Four neutrons in the 0f7/2 shell with a Gaussian force: bounds on the lowest I = 4 level

Four neutrons occupy one j = 7/2 orbit, a finite basis of 8 states, as in the simplest model of ⁴⁴Ca on a ⁴⁰Ca core. In MeV,
H = −2 n₀ − 0.85 n₂ − 0.05 n₄ + 0.53 n₆,
where n_J counts the pairs of angular momentum J = 0, 2, …, 6. The pair energies come, scaled and rounded, from an attraction ∝ exp(−r²/μ²) in even partial waves, and a repulsion half as strong in odd ones, with μ = 1.5 in units of the oscillator length. Bound E, the lowest of the two levels with total spin I = 4.

After allowing for any numerical error, bounds are rounded outwards (lower ones down, upper ones up). Gaps and percentages come from the printed numbers.

⟨H⟩ depends only on the mean n_J ≥ 0, so minimizing it under any conditions that every state obeys bounds E from below. There are 4·3/2 = 6 pairs, so E ≥ 6·(−2) = −12. Written as a sum over pairs, I² fixes X = 6 n₂ + 20 n₄ + 42 n₆ at I(I + 1) + 4·2·j(j + 1) = 20 + 126 = 146. These sum rules give −3.21, at n₀ = 53/21 and n₆ = 73/21.

The square of the rank-k multipole operator (k = 2, …, 7) can't be negative. Recoupled into pairs, it is G_k = 4 + 2 Σ R_k(J) n_J ≥ 0, with R_k(J) = −8{7/2 7/2 J; 7/2 7/2 k} (a 6j symbol). With v particles unpaired (the seniority), the quasi-spin Casimir gives n₀ = (4 − v)(6 − v)/16. The levels divide into 1 with v = 2 and 1 with v = 4, so n₀ ≤ 1/2.

Of these 7 inequalities the minimum violates four. Each step imposes the violated one that raises the bound most. Bounds come from the unrounded minima.
1. Imposing n₀ ≤ 1/2 gives E ≥ −1.35, at n₀ = 1/2, n₂ = 85/36 and n₆ = 113/36. In its place, G₃ (which was −4.6) would give −1.78, G₇ (which was −1.1) would give −2.34 and G₅ (which was −1.9) would give −2.67.
2. G₃ = 4 − (462 n₀ + 22 n₂ − 202 n₄ + 238 n₆)/231 is −0.459 there. Imposing G₃ ≥ 0 gives E ≥ −1.26, at n₀ = 1/2, n₂ ≈ 2.15, n₄ ≈ 0.344 and n₆ ≈ 3.01.
Now all 7 hold. The linear program's multipliers give a certificate, in which no term after the first is negative in this sector. Using Σ n_J = 6,
H = −2315/1848 + (1693/3300) (1/2 − n₀) + (79/400) G₃ + (251/5775) (X − 146) ≥ −2315/1848.
Leaving out one group at a time, the linear program falls to −1.65 without seniority and to −1.35 without the odd-rank G_k, and can spare the even-rank G_k.

Trial states in this sector bound E from above. One of greatest G₂, with n_J ≈ 0, 2.33, 1.00, 2.67, gives E ≤ −0.61. The best I = 4 vector in 5 determinants (10 ms), with n_J ≈ 0.50, 0.83, 2.50, 2.17, gives E ≤ −0.68. (The state of seniority 2 does as well, to two decimals.) The best vector's excess of 0.58 MeV over −1.26 comes from the certificate's terms (multiplier times value in the unrounded state), led by (79/400)·2.87 for G₃ (98%). The other 2% is rounding.

For O of the form a†a†a† (T1) or a†a†a (T2), the three-body terms of O†O + OO† ≥ 0 cancel, which leaves 16 matrix conditions on the n_J, of size ≤ 4. Step 2 violates six, above all T2 at rank 1/2. That one implies −16 n₀ + 3 n₂ + 38 n₄ − 15 n₆ ≥ 0, where step 2 has −34, and this cut alone gives −1.05. With all 16, a minimum (uncertified) has n_J ≈ 0.50, 1.62, 1.21, 2.67.
conditions | E ≥ | gap | time
sum rules | −3.21 | 100% | <1 ms
linear program | −1.26 | 23% | 2 ms
+ T1 | −1.05 | 15% | 20 ms
+ T2 | −1.03 | 14% | 40 ms
Gaps to the upper bound are shares of the 2.53 MeV spread of the pair energies. So −1.03 ≤ E ≤ −0.68 MeV, with the lower bound from the T2 row, whose own certificate isn't printed.

Nearby spins have these numbers of levels, two lower bounds and upper bound.
I | levels | linear program | + T1, T2 | E ≤
0 | 1 | −2.64 | −2.64 | −2.63
2 | 2 | −1.87 | −1.49 | −1.48
4 | 2 | −1.26 | −1.03 | −0.68
5 | 1 | −0.50 | −0.23 | 0.16
6 | 1 | −0.30 | −0.11 | −0.10
8 | 1 | 1.26 | 1.55 | 1.56
The ground state lies at or below −2.63. Run on all 6 possible spins, the linear program proves that it has I = 0, the least bound among the rest being −1.87 at I = 2.